Order of two Bloch levels at S in an orthorhombic lattice with space group P222

A particle in the infinite continuum has H = −∇² + V, with

V = 0.5 C₁ − 0.3 C₂ + 0.5 C₃ + 0.3 C₄
C₁ = cos x
C₂ = cos z
C₃ = cos y cos z
C₄ = sin x sin y sin z

The coordinates are the phases bᵢ·r of the cell's reciprocal basis, so ∇² = ∂x² + 1.5∂y² + 2∂z², with energies in units of ħ²b₁²/2m. Reciprocal vectors G = (h, j, l) have integer entries, and |G|² = h² + 1.5j² + 2l².

At Bloch vector k = (1/2, 1/2, 0), sector A is even under (x, y, z) → (−x, −y, z), and odd under (−x, y, −z). Sector B is even under (−x, y, −z), and odd under (−x, −y, z). Bound their lowest levels, E_A and E_B, and Δ = E_B − E_A.

Bounds are rounded outwards (lower ones down, upper ones up). Percentages, and bounds on Δ for this V, come from the printed numbers.

Term by term V ≥ −(0.5×1 + 0.3×1 + 0.5×1 + 0.3×1) = −1.6, and subdividing the cell proves V ≥ v = −1.31.

Sector A has symmetrized waves of kinetic energy 0.625, 2.625, 2.625, …, of which 16 are needed.

function | kinetic energy t | mean square
f₁ = sin(x/2) sin(y/2) | 0.625 | 1/4
f₂ = sin(3x/2) sin(y/2) | 2.625 | 1/4
f₃ = sin(x/2) sin(y/2) cos z | 2.625 | 1/8
f₄ = cos(x/2) cos(y/2) sin z | 2.625 | 1/8
f₅ = sin(x/2) sin(3y/2) | 3.625 | 1/4
f₆ = sin(3x/2) sin(y/2) cos z | 4.625 | 1/8
f₇ = cos(3x/2) cos(y/2) sin z | 4.625 | 1/8
f₈ = sin(x/2) sin(3y/2) cos z | 5.625 | 1/8
f₉ = cos(x/2) cos(3y/2) sin z | 5.625 | 1/8
f₁₀ = cos(3x/2) cos(3y/2) sin z | 7.625 | 1/8
f₁₁ = sin(x/2) sin(y/2) cos 2z | 8.625 | 1/8
f₁₂ = cos(x/2) cos(y/2) sin 2z | 8.625 | 1/8
f₁₃ = cos(3x/2) cos(y/2) sin 2z | 10.625 | 1/8
f₁₄ = sin(x/2) sin(3y/2) cos 2z | 11.625 | 1/8
f₁₅ = cos(x/2) cos(3y/2) sin 2z | 11.625 | 1/8
f₁₆ = cos(3x/2) cos(3y/2) sin 2z | 13.625 | 1/8

C₁f₁ = −(1/2) f₁ + (1/2) f₂
C₂f₁ = f₃
C₃f₁ = −(1/2) f₃ + (1/2) f₈
C₄f₁ = (1/4) f₄ − (1/4) f₇ − (1/4) f₉ + (1/4) f₁₀
Vf₁ = −0.25 f₁ + 0.25 f₂ − 0.55 f₃ + 0.075 f₄ − 0.075 f₇ + 0.25 f₈ − 0.075 f₉ + 0.075 f₁₀
C₁f₃ = −(1/2) f₃ + (1/2) f₆
C₂f₃ = (1/2) f₁ + (1/2) f₁₁
C₃f₃ = −(1/4) f₁ + (1/4) f₅ − (1/4) f₁₁ + (1/4) f₁₄
C₄f₃ = (1/8) f₁₂ − (1/8) f₁₃ − (1/8) f₁₅ + (1/8) f₁₆
Vf₃ = −0.275 f₁ − 0.25 f₃ + 0.125 f₅ + 0.25 f₆ − 0.275 f₁₁ + 0.0375 f₁₂ − 0.0375 f₁₃ + 0.125 f₁₄ − 0.0375 f₁₅ + 0.0375 f₁₆

So f₁ has energy θ = 0.625 − 0.25 = 0.375, and squared couplings (after normalization) w₂ = 0.25² = 0.0625, w₃ = 0.55²/2 = 0.15125, w₄ = 0.075²/2 = 0.0028125, w₇ = 0.075²/2 = 0.0028125, w₈ = 0.25²/2 = 0.03125, w₉ = 0.075²/2 = 0.0028125 and w₁₀ = 0.075²/2 = 0.0028125. Orthogonal to f₁ and f₃, H ≥ t + v ≥ 2.625 − 1.31 = 1.315. So E = 0.232 is a lower bound if the Schur complement of H − E on f₁ and f₃ is nonnegative. Each other function lowers that by at most the product of its couplings over t + v − E, which leaves 1/4 × [[a, b], [b, c]], with
a = 0.143 − 0.0653125/1.083 − 0.0028125/3.083 − 0.0340625/4.083 − 0.0028125/6.083 ≥ 0.0729
c = 1.0715 − 0.015625/2.083 − 0.03125/3.083 − (493/12800)/7.083 − (9/12800)/9.083 − (109/12800)/10.083 − (9/12800)/12.083 ≥ 1.0474
b = −0.275
As a > 0 and ac ≥ b², E_A ≥ 0.232. From above, f₁ + u f₃ has energy (0.375 − 0.55 u + 1.1875 u²)/(1 + 0.5 u²), and u = 0.27 gives E_A ≤ 0.303.

Sector B starts at t = 0.625, 2.625, 2.625, …, of which 16 are needed.

function | t | mean square
g₁ = cos(x/2) sin(y/2) | 0.625 | 1/4
g₂ = cos(3x/2) sin(y/2) | 2.625 | 1/4
g₃ = sin(x/2) cos(y/2) sin z | 2.625 | 1/8
g₄ = cos(x/2) sin(y/2) cos z | 2.625 | 1/8
g₅ = cos(x/2) sin(3y/2) | 3.625 | 1/4
g₆ = sin(3x/2) cos(y/2) sin z | 4.625 | 1/8
g₇ = cos(3x/2) sin(y/2) cos z | 4.625 | 1/8
g₈ = sin(x/2) cos(3y/2) sin z | 5.625 | 1/8
g₉ = cos(x/2) sin(3y/2) cos z | 5.625 | 1/8
g₁₀ = sin(3x/2) cos(3y/2) sin z | 7.625 | 1/8
g₁₁ = sin(x/2) cos(y/2) sin 2z | 8.625 | 1/8
g₁₂ = cos(x/2) sin(y/2) cos 2z | 8.625 | 1/8
g₁₃ = sin(3x/2) cos(y/2) sin 2z | 10.625 | 1/8
g₁₄ = sin(x/2) cos(3y/2) sin 2z | 11.625 | 1/8
g₁₅ = cos(x/2) sin(3y/2) cos 2z | 11.625 | 1/8
g₁₆ = sin(3x/2) cos(3y/2) sin 2z | 13.625 | 1/8

C₁g₁ = (1/2) g₁ + (1/2) g₂
C₂g₁ = g₄
C₃g₁ = −(1/2) g₄ + (1/2) g₉
C₄g₁ = (1/4) g₃ + (1/4) g₆ − (1/4) g₈ − (1/4) g₁₀
Vg₁ = 0.25 g₁ + 0.25 g₂ + 0.075 g₃ − 0.55 g₄ + 0.075 g₆ − 0.075 g₈ + 0.25 g₉ − 0.075 g₁₀
C₁g₄ = (1/2) g₄ + (1/2) g₇
C₂g₄ = (1/2) g₁ + (1/2) g₁₂
C₃g₄ = −(1/4) g₁ + (1/4) g₅ − (1/4) g₁₂ + (1/4) g₁₅
C₄g₄ = (1/8) g₁₁ + (1/8) g₁₃ − (1/8) g₁₄ − (1/8) g₁₆
Vg₄ = −0.275 g₁ + 0.25 g₄ + 0.125 g₅ + 0.25 g₇ + 0.0375 g₁₁ − 0.275 g₁₂ + 0.0375 g₁₃ − 0.0375 g₁₄ + 0.125 g₁₅ − 0.0375 g₁₆

Here θ = 0.625 + 0.25 = 0.875, and w₂ = 0.25² = 0.0625, w₃ = 0.075²/2 = 0.0028125, w₄ = 0.55²/2 = 0.15125, w₆ = 0.075²/2 = 0.0028125, w₈ = 0.075²/2 = 0.0028125, w₉ = 0.25²/2 = 0.03125 and w₁₀ = 0.075²/2 = 0.0028125. Keeping g₁ and g₄, with E = 0.688 below 2.625 − 1.31:
a = 0.187 − 0.0653125/0.627 − 0.0028125/2.627 − 0.0340625/3.627 − 0.0028125/5.627 ≥ 0.0718
c = 1.0935 − 0.015625/1.627 − 0.03125/2.627 − (493/12800)/6.627 − (9/12800)/8.627 − (109/12800)/9.627 − (9/12800)/11.627 ≥ 1.0651
b = −0.275
As a > 0 and ac ≥ b², E_B ≥ 0.688. From above, g₁ + u g₄ has energy (0.875 − 0.55 u + 1.4375 u²)/(1 + 0.5 u²), and u = 0.27 gives E_B ≤ 0.803.

So far 0.385 ≤ Δ ≤ 0.571, which already puts A lower. Now let P project on a sector's n functions of least kinetic energy, listed above or not. Ritz's upper bound ignores the rest. Schur's lower bound keeps the couplings to them, but lowers V to −1.31 among them. Aronszajn's lowers W = V + 1.31 ≥ 0 to WP(PWP)⁻¹PW, and also bounds the second level, which Temple's inequality needs.

sector | n | Ritz (upper) | Schur | Aronszajn | Temple | (upper − best lower)/splitting | time
A | 1 | 0.38 | 0.17 | 0.20 | 0.10 | 37% | 4 ms
A | 4 | 0.276 | 0.262 | 0.263 | 0.249 | 2.6% | 3 ms
A | 10 | 0.2664 | 0.2650 | 0.2651 | 0.2623 | 0.26% | 5 ms
A | 28 | 0.265279 | 0.265266 | 0.265266 | 0.265206 | 0.0026% | 6 ms
A | 63 | 0.26526792 | 0.26526788 | 0.26526788 | 0.26526760 | 8.1×10⁻⁶% | 13 ms
B | 1 | 0.88 | 0.57 | 0.61 | 0.29 | 55% | 5 ms
B | 4 | 0.768 | 0.751 | 0.752 | 0.731 | 3.3% | 3 ms
B | 10 | 0.7575 | 0.7559 | 0.7559 | 0.7518 | 0.33% | 5 ms
B | 28 | 0.756250 | 0.756235 | 0.756235 | 0.756141 | 0.0031% | 7 ms
B | 63 | 0.75623680 | 0.75623676 | 0.75623676 | 0.75623631 | 8.1×10⁻⁶% | 15 ms

Hence 0.49096884 ≤ Δ ≤ 0.49096892, and A is lower. Among all the levels at this k (uncertified), E_A is band 1 and E_B is band 3.

First-order perturbation theory gives Δ = 0.5. Second order gives 0.375 − 0.2165625/2 − 0.0028125/4 − 0.0340625/5 − 0.0028125/7 ≈ 0.2588 for A, which is provably too low, by about 1.3% of |Δ|. For B it gives 0.875 − 0.2165625/2 − 0.0028125/4 − 0.0340625/5 − 0.0028125/7 ≈ 0.7588, which is provably too high, by about 0.52% of |Δ|.

With λV in place of V, second order predicts Δ ≈ 0.5 λ.

λ | predicted | certified Δ
−1 | −0.500 | [−0.491, −0.490]
0.25 | 0.125 | [0.124, 0.125]
0.5 | 0.250 | [0.248, 0.249]
1 | 0.500 | [0.490, 0.491]
2 | 1.00 | [0.933, 0.934]
4 | 2.00 | [1.61, 1.62]